Width of the second band of the optical superlattice −4 cos 2x + 2 cos 4x − 4 cos 6x

An atom on the infinite line has H = −d²/dx² + V with V = −4 cos 2x + 2 cos 4x − 4 cos 6x, of period π, in recoil units. Bound the width of band 2, counting the lowest as 1.

Bounds are rounded outwards (lower ones down, upper ones up). Percentages, and bounds on the width for this V, come from the printed numbers.

V is even, so by Floquet theory gap n lies between the levels aₙ and bₙ that grow out of cos nx and sin nx. Band 2 runs from max(a₁, b₁) to min(a₂, b₂), and bounding all four as below shows that these are b₁ and b₂. Subdividing the period proves V ≥ v = −6.01, against −10 from the amplitudes alone.

b₁ is the lowest level among sin x, sin 3x, sin 5x, …, where
V sin x = 2 sin x − 3 sin 3x + 3 sin 5x − 2 sin 7x
V sin 3x = −3 sin x + 2 sin 3x − 2 sin 5x + sin 7x − 2 sin 9x
V sin 5x = 3 sin x − 2 sin 3x − 2 sin 7x + sin 9x − 2 sin 11x
Twice the mean of f(H − E)g, for f and g up to sin 5x, is the matrix

  [3 − E, −3, 3]
  [−3, 11 − E, −2]
  [3, −2, 25 − E]

At E = 1.79 its pivots in Gaussian elimination (exact in sign) are 1.21, 1.77 and −0.917. As one is negative, min–max gives b₁ < 1.79. On the omitted waves H − E ≥ q² + v − E, where q ≥ 7 is the wave number. So the Schur complement is at least the matrix minus Σ uuᵀ/(q² + v − E), with u each wave's column of couplings. For the lower bound take E = 1.72:

omitted | u | denominator
sin 7x | (−2, 1, −2) | 49 − 6.01 − 1.72 = 41.27
sin 9x | (0, −2, 1) | 81 − 6.01 − 1.72 = 73.27
sin 11x | (0, 0, −2) | 121 − 6.01 − 1.72 = 113.27

The entries that change are
(1, 1): 1.28 − 4/41.27 ≈ 1.18308
(1, 2): −3 + 2/41.27 ≈ −2.95154
(1, 3): 3 − 4/41.27 ≈ 2.90308
(2, 2): 9.28 − 1/41.27 − 4/73.27 ≈ 9.20118
(2, 3): −2 + 2/41.27 + 2/73.27 ≈ −1.92424
(3, 3): 23.28 − 4/41.27 − 1/73.27 − 4/113.27 ≈ 23.13412

The pivots become 1.18, 1.84 and 0.619. As none is negative, b₁ ≥ 1.72.

b₂ is the lowest level among sin 2x, sin 4x, sin 6x, …, where
V sin 2x = −sin 2x + sin 6x − 2 sin 8x
V sin 4x = −2 sin 6x + sin 8x − 2 sin 10x
V sin 6x = sin 2x − 2 sin 4x − 2 sin 8x + sin 10x − 2 sin 12x
Up to sin 6x the matrix is

  [3 − E, 0, 1]
  [0, 16 − E, −2]
  [1, −2, 36 − E]

At E = 2.97 its pivots are 0.0300, 13.0 and −0.610. As one is negative, b₂ < 2.97. For the lower bound take E = 2.9:

omitted | u | denominator
sin 8x | (−2, 1, −2) | 64 − 6.01 − 2.9 = 55.09
sin 10x | (0, −2, 1) | 100 − 6.01 − 2.9 = 91.09
sin 12x | (0, 0, −2) | 144 − 6.01 − 2.9 = 135.09

The entries that change are
(1, 1): 0.1 − 4/55.09 ≈ 0.0273915
(1, 2): 0 + 2/55.09 ≈ 0.0363042
(1, 3): 1 − 4/55.09 ≈ 0.9273915
(2, 2): 13.1 − 1/55.09 − 4/91.09 ≈ 13.0379353
(2, 3): −2 + 2/55.09 + 2/91.09 ≈ −1.9417395
(3, 3): 33.1 − 4/55.09 − 1/91.09 − 4/135.09 ≈ 32.9868035

The pivots become 0.0274, 13.0 and 0.814. As none is negative, b₂ ≥ 2.9.

So 1.11 ≤ b₂ − b₁ ≤ 1.25. With other numbers of waves in each sector:

waves | b₁ | b₂ | uncertainty/width | time
1 | [−0.3, 3.1] | [2.89, 3.01] | 299% | 3 ms
2 | [1.63, 2.01] | [2.88, 3.01] | 43% | 3 ms
3 | [1.725, 1.782] | [2.900, 2.970] | 11% | 2 ms
4 | [1.7308, 1.7386] | [2.90733, 2.90748] | 0.68% | 2 ms
5 | [1.73144, 1.73184] | [2.907336, 2.907416] | 0.041% | 2 ms
6 | [1.731469, 1.731487] | [2.907340, 2.907361] | 0.0033% | 2 ms
7 | [1.7314703, 1.7314724] | [2.90734081, 2.90734087] | 0.00018% | 5 ms

The width therefore lies in [1.17586841, 1.17587057], about 39% of the free value 4 − 1.

A band's Wannier function is centred on x = 0 if its two edges have the same parity, and on π/2 otherwise (Kohn, Zak). Certified with up to 24 waves, and rounded outwards:

band | bottom | top | centre
1 | a₀ ≥ −1.43 | a₁ ≤ −1.25 | 0
2 | b₁ ≥ 1.73 | b₂ ≤ 2.91 | 0
3 | a₂ ≥ 4.61 | a₃ ≤ 6.87 | 0
4 | b₃ ≥ 11.35 | b₄ ≤ 15.75 | 0

Changing one amplitude:

amplitude of cos 6x | width of band 2
4 | [0.633, 0.634]
0 | [0.931, 0.932]
−2 | [1.06, 1.07]
−4 | [1.17, 1.18]
−8 | [1.26, 1.27]
−12 | [1.20, 1.21]